Building Bazley's bound for ¹Σg⁺, ³Σu⁺ and ¹Σu⁺ in CH₂⁶⁺ (line, R = 1 bohr)

Two electrons move in the continuum around fixed nuclei: H(1), C and H(2) lie on a line in that order, with spacing R, where R = 1. In atomic units Ĥ = h₁ + h₂ + 1/r₁₂, with h = −∇²/2 − 1/r_H(1) − 6/r_C − 1/r_H(2). Energies omit the nuclear repulsion, 2·6/1 + 1/2 = 12.5. The point group is D∞h, of whose rotations about the z axis only multiples of 45° are used to sort the states. In each of the sectors ¹Σg⁺ (totally symmetric), ³Σu⁺ (transforming like z) and ¹Σu⁺, the levels are E₀ ≤ E₁ ≤ …, with each multiplet counted once. Which configurations carry the lower bound on E₀?

Bounds are rounded outwards (lower ones down, upper ones up). Gaps and percentages come from the printed numbers.

The states of h below −1.65 are counted by the eigenvalues above 1 of its Birman–Schwinger kernel. Expanding that in 1950 Sturmians, with a bound on the rest, shows that eigenvalue number 31 is at most 0.914, so there are only 30: 6×σg + 4×σu + 4×πu + 2×πg + 2×δg + δu + φu. Gaussian orbitals |i⟩ approximate those, and 2×πu + 3×σg + 2×σu + πg + δg more, marked °, allow for correlation. Bounds on their residuals prove h ≥ Σ eᵢ|i⟩⟨i| − 1.65(1 − P), where P projects on all 43. These are the main ones used below, with their radius about the centre of charge, their mean inverse distance from each kind of centre (which shows where they sit) and their e:

orbital | √⟨r²⟩ | ⟨1/r_H(1)⟩ | ⟨1/r_C⟩ | e
1σg | 0.289 | 1.00 | 6.00 | −20.002
1σu | 0.876 | 1.24 | 1.51 | −6.873
2σg | 1.02 | 1.06 | 1.57 | −6.438
1πu | 0.856 | 0.87 | 1.58 | −6.214
3σg | 1.4 | 1.03 | 0.91 | −3.840
2σu | 1.8 | 0.77 | 0.87 | −3.343
4σg | 2.1 | 0.58 | 0.78 | −3.077
3σu | 2.2 | 0.66 | 0.56 | −2.177
4σu | 3.2 | 0.43 | 0.48 | −1.897
6σg | 3.5 | 0.37 | 0.46 | −1.796
7σg° | 1.8 | 1.22 | 1.11 | −0.399
5σu° | 1.6 | 1.42 | 1.10 | −0.267
8σg° | 1.5 | 0.83 | 1.98 | 0.041
3πg° | 1.2 | 0.92 | 1.74 | 0.163
6σu° | 1.1 | 1.35 | 2.88 | 0.469
9σg° | 0.57 | 1.21 | 8.15 | 10.102

Without repulsion a configuration has its bare energy, the sum of its e. A state with an electron outside P is only known to lie above −20.002 − 1.65 = −21.652, a ceiling on every bound from these orbitals. Bazley's projection restores part of the repulsion: by Cauchy–Schwarz, 1/r₁₂ is at least the operator that is (Q r₁₂ Q)⁻¹ on a set Q of configurations and 0 elsewhere, so that replacement lowers every level. A bound is set either by an eigenvalue of the matrix inside Q or by something left outside. Q starts from the lowest configuration. Each later step adds the lowest one outside if that holds the bound down, and otherwise the one that gains most at that step. The first few give a certificate: with their bare energies D on a diagonal and a rounded matrix M ≥ Q r₁₂ Q, completing squares in D + M⁻¹ − x leaves as many negative ones as there are eigenvalues below x. That is done with the exact M⁻¹ and shown rounded, without terms under 0.0005, and rounding M and x can leave it a little below the table's row for the same configurations. The conclusions use each table's last row, and not these short certificates.

¹Σg⁺ has 9·10/2 (σg⊗σg) + 6·7/2 (σu⊗σu) + 6·7/2 (πu⊗πu) + 3·4/2 (πg⊗πg) + 3·4/2 (δg⊗δg) + 1·2/2 (δu⊗δu) + 1·2/2 (φu⊗φu) = 101 configurations. From above, 128 correlated Gaussians give −36.4080, which leaves 3.5960 to recover from bare (1σg)².

added to Q | its bare energy | bound set by | E₀ ≥ | recovered
(1σg)² | −20.002 − 20.002 = −40.004 | Q's matrix | −37.262 | 76.3%
1σg 2σg | −20.002 − 6.438 = −26.440 | Q's matrix | −37.175 | 78.7%
1σg 9σg° | −20.002 + 10.102 = −9.900 | Q's matrix | −37.110 | 80.5%
1σg 8σg° | −20.002 + 0.041 = −19.961 | Q's matrix | −37.067 | 81.7%
1σg 4σg | −20.002 − 3.077 = −23.079 | Q's matrix | −37.018 | 83.0%
1σg 6σg | −20.002 − 1.796 = −21.798 | Q's matrix | −36.975 | 84.2%
1σg 7σg° | −20.002 − 0.399 = −20.401 | Q's matrix | −36.927 | 85.6%
all 101 |  | Q's matrix | −36.691 | 92.1%

For the first three, with x = −37.122:

rows of M | rows of M⁻¹, to four decimals | diagonal of D + M⁻¹ − x
0.366  −0.109  −0.058 | 2.8987  0.3517  0.3893 | 0.0167
−0.109  0.977  −0.071 | 0.3517  1.0770  0.1953 | 11.7590
−0.058  −0.071  0.496 | 0.3893  0.1953  2.0896 | 29.3116

The quadratic form is about 29.312(v₃ + 0.013v₁ + 0.007v₂)² + 11.758(v₂ + 0.030v₁)² + 0.0011v₁². Outside Q nothing is below 1σg 3σg at −23.842, so E₀ ≥ −37.122, against the table's −37.110.

³Σu⁺ has 9·6 (σg⊗σu) + 6·3 (πu⊗πg) + 3·1 (δg⊗δu) = 75 configurations. From above, 128 correlated Gaussians give −25.5629, which leaves 1.3121 to recover from bare 1σg 1σu.

added to Q | its bare energy | bound set by | E₀ ≥ | recovered
1σg 1σu | −20.002 − 6.873 = −26.875 | Q's matrix | −25.731 | 87.2%
1σg 2σu | −20.002 − 3.343 = −23.345 | Q's matrix | −25.686 | 90.6%
1σg 6σu° | −20.002 + 0.469 = −19.533 | Q's matrix | −25.674 | 91.5%
1σg 4σu | −20.002 − 1.897 = −21.899 | Q's matrix | −25.657 | 92.8%
1σg 5σu° | −20.002 − 0.267 = −20.269 | Q's matrix | −25.642 | 94.0%
1σu 2σg | −6.873 − 6.438 = −13.311 | Q's matrix | −25.632 | 94.7%
2σg 6σu° | −6.438 + 0.469 = −5.969 | Q's matrix | −25.627 | 95.1%
all 75 |  | Q's matrix | −25.580 | 98.7%

For the first three, with x = −25.677:

rows of M | rows of M⁻¹, to four decimals | diagonal of D + M⁻¹ − x
0.875  −0.264  −0.064 | 1.2165  0.2090  0.1455 | 0.0185
−0.264  1.683  −0.210 | 0.2090  0.6493  0.1789 | 2.9813
−0.064  −0.210  0.837 | 0.1455  0.1789  1.2507 | 7.3947

The quadratic form is about 7.395(v₃ + 0.020v₁ + 0.024v₂)² + 2.977(v₂ + 0.069v₁)² + 0.0015v₁². Outside Q nothing is below 1σg 3σu at −22.179, so E₀ ≥ −25.677, against the table's −25.674.

¹Σu⁺ has 9·6 (σg⊗σu) + 6·3 (πu⊗πg) + 3·1 (δg⊗δu) = 75 configurations. From above, 128 correlated Gaussians give −25.4216, which leaves 1.4534 to recover from bare 1σg 1σu.

added to Q | its bare energy | bound set by | E₀ ≥ | recovered
1σg 1σu | −20.002 − 6.873 = −26.875 | Q's matrix | −25.666 | 83.2%
1σg 2σu | −20.002 − 3.343 = −23.345 | Q's matrix | −25.605 | 87.4%
1σg 6σu° | −20.002 + 0.469 = −19.533 | Q's matrix | −25.572 | 89.7%
1σg 4σu | −20.002 − 1.897 = −21.899 | Q's matrix | −25.539 | 91.9%
1σg 5σu° | −20.002 − 0.267 = −20.269 | Q's matrix | −25.509 | 94.0%
1σg 3σu | −20.002 − 2.177 = −22.179 | Q's matrix | −25.504 | 94.3%
1πu 3πg° | −6.214 + 0.163 = −6.051 | Q's matrix | −25.500 | 94.6%
all 75 |  | Q's matrix | −25.463 | 97.2%

For the first three, with x = −25.574:

rows of M | rows of M⁻¹, to four decimals | diagonal of D + M⁻¹ − x
0.828  −0.290  −0.105 | 1.3340  0.2678  0.2560 | 0.0330
−0.290  1.668  −0.234 | 0.2678  0.6792  0.2362 | 2.9082
−0.105  −0.234  0.792 | 0.2560  0.2362  1.3663 | 7.4073

The quadratic form is about 7.407(v₃ + 0.035v₁ + 0.032v₂)² + 2.901(v₂ + 0.090v₁)² + 0.0009v₁². Outside Q nothing is below 1σg 3σu at −22.179, so E₀ ≥ −25.574, against the table's −25.572.

Taking out of the full Q every configuration with an orbital of one symmetry lowers the bounds by:

orbitals | ¹Σg⁺ | ³Σu⁺ | ¹Σu⁺
σg | 3.313 (to bare (1σg)²) | 1.295 (to bare 1σg 1σu) | 1.412 (to bare 1σg 1σu)
σu | 0.041 | 1.295 (to bare 1σg 1σu) | 1.412 (to bare 1σg 1σu)
πu | 0.112 | 0.014 | 0.022
πg | 0.002 | 0.014 | 0.022
δg | 0.002 | under 0.001 | under 0.001
δu | under 0.001 | under 0.001 | under 0.001
φu | under 0.001 | unused | unused

The full bounds took 29 s. In the vector that attains each (uncertified), the slack comes from the projected repulsion and from replacing h by e. Those two parts reach from the unrounded bound up to that vector's own true energy, and so need not add up to the gap to the Gaussians' upper bound. That gap is also given relative to the ionization energy (the ion's ground energy, from a separate trial function, less this level's upper bound: −20.001 + 36.408 = 16.407 for ¹Σg⁺, −20.001 + 25.562 = 5.561 for ³Σu⁺, −20.001 + 25.421 = 5.420 for ¹Σu⁺).

sector | leading weights | true − projected repulsion | ⟨h₁ + h₂⟩ − bare | gap
¹Σg⁺ | (1σg)² 0.995, 1σg 2σg 0.0027, 1σg 9σg° 0.00051 | 3.5079 − 3.2216 = 0.2863 | 0.0139 | 0.2830 (1.7%)
³Σu⁺ | 1σg 1σu 0.987, 1σg 2σu 0.0095, 1σg 6σu° 0.00094 | 1.2563 − 1.2430 = 0.0133 | 0.0106 | 0.0171 (0.31%)
¹Σu⁺ | 1σg 1σu 0.978, 1σg 2σu 0.016, 1σg 6σu° 0.0024 | 1.3513 − 1.3193 = 0.0320 | 0.0219 | 0.0414 (0.76%)